Casimir bounds for spins 5/2 on a square antiprism

All 8 sites have spin s = 5/2. H = Σ J Sᵢ·Sⱼ over 16 bonds:
J = 3 on 1–2, 1–4, 2–3, 3–4, 5–6, 5–8, 6–7, 7–8
J = 1 on 1–5, 1–6, 2–6, 2–7, 3–7, 3–8, 4–5, 4–8
Bound E₀, the lowest of its 1,679,616 energies, by splitting H into solvable pieces.

Bounds are rounded outwards (lower ones down, upper ones up). Gaps, the slack and its shares come from the printed numbers.

If H is a sum of pieces, E₀ is at least the sum of their lowest eigenvalues. S(A) sums the spins on the sites A, so S(A)² = Σ s(s+1) + 2Σ Sᵢ·Sⱼ. Two such spins of sizes a and b, coupled to c (written a ⊗ b → c), have S(A)·S(B) = [c(c+1) − a(a+1) − b(b+1)]/2. Images are under the 16 symmetries generated by (2 4)(5 6)(7 8), (1 2)(3 4)(5 7) and (1 5 4 8 3 7 2 6).

Minimizing each bond, E₀ ≥ −8×3×(5/2)×(5/2 + 1) − 8×(5/2)×(5/2 + 1) = −280. That would need S₁·S(2,4,5,6) = −4×8.75 = −35, below its minimum −27.5.

A star is a site with some of its neighbours. A linear program shares the couplings among stars:
  0.5 S₁·S(2,4,5,6) ≥ −0.5×(5/2)×(10 + 1) = −13.75 [8 images]
  S₁·S(2,4) ≥ −(5/2)×(5 + 1) = −15 [8 images]
Pairs in several pieces get their full J: 2×1 + 2×0.5 = 3 on 1–2; 2×0.5 = 1 on 1–5 (and pairs equivalent by symmetry). So E₀ ≥ −8×13.75 − 8×15 = −230. No weights do better: ⟨Sᵢ·Sⱼ⟩ = −7.5 on 1–2, 1–4, 2–3, 3–4, 5–6, 5–8, 6–7, 7–8; −6.25 on 1–5, 1–6, 2–6, 2–7, 3–7, 3–8, 4–5, 4–8 obeys all such inequalities at this energy. But it makes S(1,2,6)² = 26.25 + 2×(−7.5 − 2×6.25) = −13.75, below its minimum 0.75.

Adding triangles:
  1.25 S₁·S(2,4) ≥ −1.25×(5/2)×(5 + 1) = −18.75 [8 images]
  0.25 S(1,2,6)² ≥ 0.25×(1/2)×(3/2) = 0.1875 [8 images]
Pairs in several pieces get their full J: 2×1.25 + 0.5 = 3 on 1–2; 2×0.5 = 1 on 1–5 (and pairs equivalent by symmetry). Subtract the squares' s(s+1) terms, 6×8.75 = 52.5. So E₀ ≥ −8×18.75 + 8×0.1875 − 52.5 = −201. Bicliques such as S(1,3)·S(2,4) gain nothing.

S(A)², S(B)² and S(A)·S(B) commute, so mixed pieces are solvable too, bonded or not:
  (7/24) S₁·S(2,4,5,6) + (35/576) S(2,4,5,6)² is least at 5/2 ⊗ 6 → 7/2: (7/24)×(−35/2) + (35/576)×42 = −245/96 [8 images]
  −(35/288) S₁·S(3,7,8) + (25/576) S(3,7,8)² is least at 5/2 ⊗ 7/2 → 6: −(35/288)×(35/4) + (25/576)×(63/4) = −875/2304 [8 images]
  (53/48) S₁·S(2,4) ≥ −(53/48)×(5/2)×(5 + 1) = −265/16 [8 images]
Pairs in several pieces get their full J: 2×53/48 + 2×7/24 + 35/288 + 25/288 = 3 on 1–2; 2×35/288 − 2×35/288 = 0 on 1–3, 1–7; 2×7/24 + 2×35/288 + 2×25/288 = 1 on 1–5 (and pairs equivalent by symmetry). Subtract the squares' s(s+1) terms, (215/72)×(35/4) = 7525/288. So E₀ ≥ −8×245/96 − 8×875/2304 − 8×265/16 − 7525/288 = −2185/12.

Any state's mean energy bounds E₀ from above. A collinear state with 2, 4, 5, 7 down frustrates 1–6, 2–7, 3–8, 4–5 and gives −8×18.75 − 4×6.25 + 4×6.25 = −150. In a coupled state Sᵢ acts as gᵢS(A) (projection theorem), with g = 1 at first. Joining A to B adds the energy K times the product S(A)·S(B), where K = Σ J gᵢgⱼ over the bonds between them:
  Align S(1,3) to 5: g = 1/2.
  Align S(2,4) to 5: g = 1/2.
  Align S(5,7) to 5: g = 1/2.
  Align S(6,8) to 5: g = 1/2.
  S(5,7) with S(6,8), 5 ⊗ 5 → 0: product (0 − 30 − 30)/2 = −30, K = 4×3×(1/2)×(1/2) = 3, energy −90.
  S(1,3) with S(2,4), 5 ⊗ 5 → 0: product (0 − 30 − 30)/2 = −30, K = 4×3×(1/2)×(1/2) = 3, energy −90.
So E₀ ≤ −2×90 = −180, with S = 0.

method | certified E₀ | relative gap to −180.23
16 bonds | ≥ −280.00 | 55%
+ 88 stars | ≥ −230.00 | 28%
+ 8 triangles | ≥ −201.00 | 12%
+ 10 bicliques | ≥ −201.00 | 12%
24 pieces as above | ≥ −182.09 | 1.0%
SDP, ⟨O†O⟩ ≥ 0 for O linear in the spins (4 moments, <0.1 s) | ≥ −210.01 | 17%
SDP, O quadratic (42 moments, 0.1 s) | ≥ −180.37 | 0.078%
collinear | ≤ −150.00 | 17%
coupled | ≤ −180.00 | 0.13%
matrix-product state (80 multiplets kept, S = 0, 2 s) | ≤ −180.23 | 0

Uncertified ⟨Sᵢ·Sⱼ⟩, averaged over images, in the matrix-product state (coupled state in brackets): −7.49 (−7.50) on 1–2, −0.06 (0.00) on 1–5. The last split's slack, −180.23 + 182.09 = 1.86, divides among its pieces by how far their means in that state (from unrounded correlations) exceed their minima:
piece | mean | minimum | share with images
(7/24) S₁·S(2,4,5,6) + (35/576) S(2,4,5,6)² | −2.431 | −245/96 | 52%
−(35/288) S₁·S(3,7,8) + (25/576) S(3,7,8)² | −0.293 | −875/2304 | 37%
(53/48) S₁·S(2,4) | −16.539 | −16.5625 | 10%
Rounding makes the shares total 99%.